Two-mode Rabi model with a cross-Kerr term: bounds on ⟨b†b⟩

A doublet (σz = ±1, σ₊ = σ₋† = |↑⟩⟨↓|) couples to untruncated oscillators a and b. In units of a's quantum,
H = a†a + b†b + 2.5σz + 0.25a†a b†b + 0.6(ab + a†b†)(σ₊ + σ₋).
Enclose ⟨b†b⟩ in the lowest of the states that H connects to |0,0,↓⟩ (no quanta in a, none in b).

Bounds are rounded outwards (lower ones down, upper ones up), and pivots are rounded down. Widths come from the printed numbers.

abσ₊ annihilates |0,0,↓⟩, and a†b†σ₊ and a†b†σ₋ alternately generate |0,0,↓⟩, |1,1,↑⟩, |2,2,↓⟩, |3,3,↑⟩, |4,4,↓⟩, …. In this chain d(n) = ⟨n|H|n⟩ and β(n) = ⟨n−1|H|n⟩², counting sites from 0.
|2j,2j,↓⟩: d(2j) = 2j + 2j − 2.5 + 0.25(2j)² = j² + 4j − 2.5, β(2j) = 0.36(2j)².
|2j+1,2j+1,↑⟩: d(2j+1) = (2j+1) + (2j+1) + 2.5 + 0.25(2j+1)² = j² + 5j + 4.75, β(2j+1) = 0.36(2j+1)².
Thus d = −2.5, 4.75, 2.5, 10.75, 9.5, 18.75, 18.5, 28.75, … and β = 0, 0.36, 1.44, 3.24, 5.76, 9, 12.96, 17.64, ….

The lowest state is a trial state for H + εb†b, whose lowest level therefore obeys E(ε) ≤ E(0) + ε⟨b†b⟩. So E(0) is needed from above, and E(±ε) from below. The state ψ = (200, −17, 4, −1) has Σψ² = 40306 and Σdψ² = −100000 + 1372.75 + 40 + 10.75 = −98576.5, and the links subtract 2(3400√0.36 + 68√1.44 + 4√3.24) ≥ 4257.6, so ⟨H⟩ ≤ (−98576.5 − 4257.6)/40306 ≤ −2.5513. Its own value of b†b, (289 + 32 + 3)/40306 ≈ 0.00804, is no bound.

For ε = 0.05, d(2j) = j² + 4.1j − 2.5 and d(2j+1) = j² + 5.1j + 4.8. For any weight q > 0, a link can lower the energy by at most qψ(n)² + (β/q)ψ(n−1)², by a completed square. So H ≥ diag R, with R(n) = d(n) − q(n) − β(n+1)/q(n+1) and q(0) = 0. The weights q(2j) = 2(2j) and q(2j+1) = 2(2j+1) give
R(2j) = j² + 4.1j − 2.5 − 2(2j) − 0.18(2j+1) = j² − 0.26j − 2.68,
R(2j+1) = j² + 5.1j + 4.8 − 2(2j+1) − 0.18(2j+2) = j² + 0.74j + 2.44.
Beyond site 3, R(n) ≥ R(4) = 0.8 ≥ x = −2.5512, so there the pivots of H − x, eliminated inwards by p(n) = d(n) − x − β(n+1)/p(n+1), are at least q(n). From q(4) = 8, rounding down:
p(3): 13.4512 − 5.76/8 → 12.7312
p(2): 5.1512 − 3.24/12.7312 → 4.8967
p(1): 7.3512 − 1.44/4.8967 → 7.0571
p(0): 0.0512 − 0.36/7.0571 → 0.0001
All are positive, so E(0.05) ≥ −2.5512.

For ε = −0.05, d(2j) = j² + 3.9j − 2.5 and d(2j+1) = j² + 4.9j + 4.7. The same q gives R(2j) = j² − 0.46j − 2.68 and R(2j+1) = j² + 0.54j + 2.34. Beyond site 3, R(n) ≥ R(4) = 0.4 ≥ x = −2.552, and from q(4) = 8:
p(3): 13.152 − 5.76/8 → 12.432
p(2): 4.952 − 3.24/12.432 → 4.6913
p(1): 7.252 − 1.44/4.6913 → 6.945
p(0): 0.052 − 0.36/6.945 → 0.0001
So E(−0.05) ≥ −2.552.

Hence ⟨b†b⟩ ≥ (−2.5512 + 2.5513)/0.05 = 0.002 and ⟨b†b⟩ ≤ (−2.5513 + 2.552)/0.05 = 0.014. With more digits in the energies, and ⟨b†b⟩ ≈ 0.00823 as the scale:
last site kept | ε | lower | upper | width/⟨b†b⟩
1 | ±0.1 | −0.019 | 0.033 | 6.3
1 | ±0.01 | −0.25 | 0.27 | 63
1 | ±0.001 | −2.54 | 2.55 | 618
3 | ±0.1 | 0.00799 | 0.00847 | 0.058
3 | ±0.01 | 0.0075 | 0.0089 | 0.17
3 | ±0.001 | 0.001 | 0.015 | 1.7
6 | ±0.1 | 0.00806 | 0.00841 | 0.043
6 | ±0.01 | 0.008210 | 0.008245 | 0.0043
6 | ±0.001 | 0.0082252 | 0.0082295 | 5.2e-4

The curvature −E″(0) ≈ 0.0034 adds about 0.0034|ε| to the width at small ε, while errors in the energies are divided by |ε|. From the row with last site 6 and ε = ±0.001, 0.0082252 ≤ ⟨b†b⟩ ≤ 0.0082295.